Free energy of the spin-½ XY antiferromagnet on the edge-decorated cubic lattice at T = 4

The infinite edge-decorated cubic lattice has sites A, B, C and D in each cell (x,y,z). The bonds are A–C, A–C(0,0,−1), B–C, B–C(−1,0,0), C–D, C–D(0,−1,0) and their translates, where a bare letter means cell 0. Each site has Pauli matrices X, Y, Z, and H is the sum of XᵢXⱼ + YᵢYⱼ over bonds. Bound f = −T ln tr e^(−H/T) per site.

Bounds are rounded outwards (lower ones down, upper ones up). Gaps and their scale Δ come from the printed numbers, and Δ is rounded up.

Cover the lattice with copies of a tile of N sites. The product of their Gibbs states gives Nf ≤ −T ln tr e^(−H_tile/T) + ⟨cut bonds⟩ (Gibbs–Bogoliubov). For a lower bound, put bonds related by H's symmetries in one class, and divide each coupling in the tile by the share of its class that the tiles keep. H is then the mean of that tiling's symmetric images, and as f is concave in H, Nf is at least the scaled tile's free energy.

The tile 1 = A, 2 = B, 3 = C, 4 = D has these levels, with Sᶻ = ΣZᵢ/2.
Sᶻ = 0: on ↑↑↓↓, ↑↓↑↓, ↑↓↓↑, ↓↑↑↓, ↓↑↓↑, ↓↓↑↑, [0, 2, 0, 2, 0, 0; 2, 0, 2, 0, 0, 0; 0, 2, 0, 0, 0, 2; 2, 0, 0, 0, 2, 0; 0, 0, 0, 2, 0, 2; 0, 0, 2, 0, 2, 0] gives −4, −2 (×2), 2 (×2), 4
Sᶻ = ±1: on ↑↑↑↓, ↑↑↓↑, ↑↓↑↑, ↓↑↑↑, [0, 2, 0, 0; 2, 0, 2, 2; 0, 2, 0, 0; 0, 2, 0, 0] gives −2√3, 0 (×2), 2√3
Sᶻ = ±2: 0
The trace is e^(1) + 2e^(0.866) + 2e^(1/2) + 6 + 2e^(−1/2) + 2e^(−0.866) + e^(−1) ≈ 19.193, and the cut bonds average zero, so f ≤ −2.9545. Scaling 1–3, 2–3, 3–4 by 2 makes the trace e^(2) + 2e^(1.732) + 2e^(1) + 6 + 2e^(−1) + 2e^(−1.73) + e^(−2) ≈ 31.355, so f ≥ −3.4454.

These are the bounds from the most compact tiles found, with times that leave out that search.
N | bonds kept | f ≥ | f ≤ | time
4 | 3 of 6 | −3.4454 | −2.9545 | 0.01 s
8 | 7 of 12 | −3.3533 | −2.9831 | 0.04 s
12 | 11 of 18 | −3.3286 | −2.9927 | 3 s

Now order the sites by z, then y, then x, then letter. Give each a shield, a few earlier sites, and let h be its bonds to earlier sites. By strong subadditivity, f is at least the mean over sites of ⟨h⟩ − T[S(site and shield) − S(shield)]. Each term alone is at least −T ln λmax(R), where R is e^(−h/T) traced over the site.
A has the earlier neighbour C(0,0,−1), and R = 2.128. Its shield then grows by D(0,−1,0), C(−1,0,0), D(1,−1,0), C(0,1,−1).
B has the earlier neighbour C(−1,0,0), and R = 2.128. Its shield then grows by A, D(0,−1,0), D(1,−1,0), C(0,1,−1).
C has the earlier neighbours B, A, D(0,−1,0), and R has eigenvalues 2.128 (×4), 2.399 (×2), 2.942 (×2). Its shield then grows by D(1,−1,0), C(0,1,−1).
D has the earlier neighbour C, and R = 2.128. Its shield then grows by C(0,1,−1), D(−1,0,0), C(0,2,−1), C(1,1,−1).
So −ln(2.128 × 2.128 × 2.942 × 2.128) gives f ≥ −3.35. The Markov entropy decomposition instead minimizes that mean over density matrices that agree wherever their images under H's symmetries overlap, with shields grown to k sites. Its gap to the best tiling's f ≤ −2.9927 is given relative to Δ = 0.368, the most that the best lower bound lets f lie below −T ln 2.
k | unknown averages | f ≥ | gap/Δ | time
1 | 9 | −3.2505 | 70% | 0.3 s
2 | 13 | −3.1478 | 42% | 0.2 s
3 | 47 | −3.1422 | 41% | 0.5 s
4 | 215 | −3.1406 | 40% | 2 s
5 | 928 | −3.1399 | 40% | 13 s

These are some uncertified averages in the density matrices that attain those bounds, with a dash where none of them holds the sites.
average | k = 1 | k = 2 | k = 5
⟨XX⟩ on A, C | −0.308 | −0.250 | −0.240
⟨XX⟩ on A, D(0,−1,0) | 0.557 | 0.098 | 0.058
⟨XX⟩ on C(0,0,−1), D(0,−1,0) | – | −0.113 | −0.016
⟨XX⟩ on C, C(0,1,−1) | – | 0.329 | 0.015

For comparison, the high-temperature series −T ln 2 − (3/2)T⁻¹ + (7/4)T⁻³ is no bound. It is set beside the bounds on f here.
T | k = 4 ≥ | tiles ≤ | series
16 | −11.185 | −11.147 | −11.184
8 | −5.732 | −5.658 | −5.729
4 | −3.141 | −2.992 | −3.120
2 | −2.088 | −1.785 | −1.918
1 | −1.844 | −1.317 | −0.443